Ground-state bootstrap of a loop of three Josephson junctions

Superconducting islands 1 and 2 and the ground, 0, are joined by the junctions 1–0 (two pairs at a time), 1–2 (area 0.5, flux phase π) and 2–0. A junction of the default area, 1, has capacitance C and Josephson energy 1, in units of e²/2C. A further capacitance C joins 1–0. H = 4nᵀc⁻¹n + V, where c is the capacitance matrix in units of C, nⱼ = −i ∂/∂φⱼ counts Cooper pairs, with no cut-off, and
  V = −cos φ₂ − cos 2φ₁ + 0.5 cos(φ₁ − φ₂).
Bound the ground energy E₀ on both sides.

Bounds are rounded outwards (lower ones down, upper ones up). Gaps and growth factors come from the printed numbers.

Here c = [2.5, −0.5; −0.5, 1.5], so the charging energy is (12n₁² + 8n₁n₂ + 20n₂²)/7. The ground state is invariant under (φ₁, φ₂) → (−φ₁, −φ₂). For an angle θ, write i[H, θ] = 2κm with [θ, m] = i, and V′ = i[m, V]. The stationarity of m sin tθ is the recursion 2κt⟨m cos tθ m⟩ = ⟨V′ sin tθ⟩ − ½κt³⟨cos tθ⟩. For instance, at t = 1:
  θ = 2φ₁: κ = 48/7, m = (3n₁ + n₂)/6, V′ = (sin φ₂ + 6 sin 2φ₁ − sin(φ₁ − φ₂))/6
    ⟨m cos θ m⟩ = (42 − 288⟨cos 2φ₁⟩ − 7⟨cos(φ₁ + φ₂)⟩ − 7⟨cos(2φ₁ + φ₂)⟩ + 7⟨cos(2φ₁ − φ₂)⟩ − 42⟨cos 4φ₁⟩ + 7⟨cos(3φ₁ − φ₂)⟩)/1152
  θ = φ₁ − φ₂: κ = 24/7, m = (n₁ − 2n₂)/3, V′ = (−4 sin φ₂ + 4 sin 2φ₁ − 3 sin(φ₁ − φ₂))/6
    ⟨m cos θ m⟩ = (−21 + 28⟨cos φ₁⟩ + 28⟨cos(φ₁ + φ₂)⟩ − 144⟨cos(φ₁ − φ₂)⟩ − 28⟨cos(φ₁ − 2φ₂)⟩ − 28⟨cos(3φ₁ − φ₂)⟩ + 21⟨cos(2φ₁ − 2φ₂)⟩)/576
  θ = φ₂: κ = 20/7, m = 0.2n₁ + n₂, V′ = sin φ₂ + 0.4 sin 2φ₁ + 0.4 sin(φ₁ − φ₂)
    ⟨m cos θ m⟩ = (35 − 14⟨cos φ₁⟩ − 100⟨cos φ₂⟩ − 35⟨cos 2φ₂⟩ − 14⟨cos(2φ₁ + φ₂)⟩ + 14⟨cos(2φ₁ − φ₂)⟩ + 14⟨cos(φ₁ − 2φ₂)⟩)/400

For a real periodic F, H is the local energy ε = (H exp F)/exp F plus a positive form in the operators ∂ⱼ − ∂ⱼF. Take
  F = 0.26 cos φ₂ + 0.14 cos 2φ₁ − 0.12 cos(φ₁ − φ₂)
  ∂₁F = −0.28 sin 2φ₁ + 0.12 sin(φ₁ − φ₂)
  ∂₂F = −0.26 sin φ₂ − 0.12 sin(φ₁ − φ₂)
  ε = (−1649 + 624 cos φ₁ − 2250 cos φ₂ − 350 cos 2φ₁ + 336 cos(φ₁ + φ₂) + 775 cos(φ₁ − φ₂) + 845 cos 2φ₂ + 364 cos(2φ₁ + φ₂) − 364 cos(2φ₁ − φ₂) − 624 cos(φ₁ − 2φ₂) + 588 cos 4φ₁ − 336 cos(3φ₁ − φ₂) + 216 cos(2φ₁ − 2φ₂))/8750
A sum of squares proves ε ≥ −0.6, so E₀ ≥ −0.6.

At level L, an operator O combines products of up to L of V's exponentials, and of up to L − 1 with one nⱼ. Every state has ⟨O†O⟩ ≥ 0, and the ground state is stationary and has ⟨O†[H, O]⟩ ≥ 0 too. The least and greatest ⟨H⟩ that they allow bound E₀, by exactly checked semidefinite duals. The gap is from the lower bound to the best trial energy, relative to the energy gained from V, −E₀ ≈ 0.283.

L | operators | lower, from ⟨O†O⟩ alone | lower | upper | gap | seconds
1 | 9 | −0.614 | −0.392 | none | 0.38 | 0.07
2 | 39 | −0.2901 | −0.28351 | 1.449 | 9.2×10⁻⁴ | 0.6
3 | 103 | −0.283326 | −0.283250439 | 0.615 | 1.4×10⁻⁸ | 13

Trial states give E₀ ≤ −0.250 (a product state) and E₀ ≤ −0.283250435 (all |nⱼ| ≤ 15). The bootstrap's upper bound can't pass about 0.19, the ground energy with n shifted by (0.5, 0.5), whose commutators are the same. With constraints left out at level 2:

restriction | lower | distance from the best trial energy grows by
no exponential multiplies an nⱼ | −0.2906 | ×28
⟨O†[H, O]⟩ ≥ 0 only at level 1, stationarity kept | −0.2881 | ×19
no new operator uses 2φ₁ | −0.2914 | ×31
no new operator uses φ₁ − φ₂ | −0.302 | ×72
no new operator uses φ₂ | −0.306 | ×88

The constraints bound other means too. The last two columns are uncertified.

mean of | certified at level 2, with ⟨H⟩ ≤ the trial energy | an optimum of ⟨O†O⟩ ≥ 0 at level 1 | product state
cos 2φ₁ | [0.1471, 0.1533] | 0.31 | 0.15
cos(φ₁ − φ₂) | [−0.186, −0.170] | −0.45 | −0.050
cos φ₂ | [0.328, 0.339] | 0.50 | 0.34
n₁² | [0.0604, 0.0674] | 0.11 | 0.052
n₁n₂ | [−0.0137, −0.0119] | −0.026 | 0 within 10⁻⁴
n₂² | [0.0663, 0.0703] | 0.089 | 0.060

Second-order perturbation theory gives −0.28438, which is provably too low.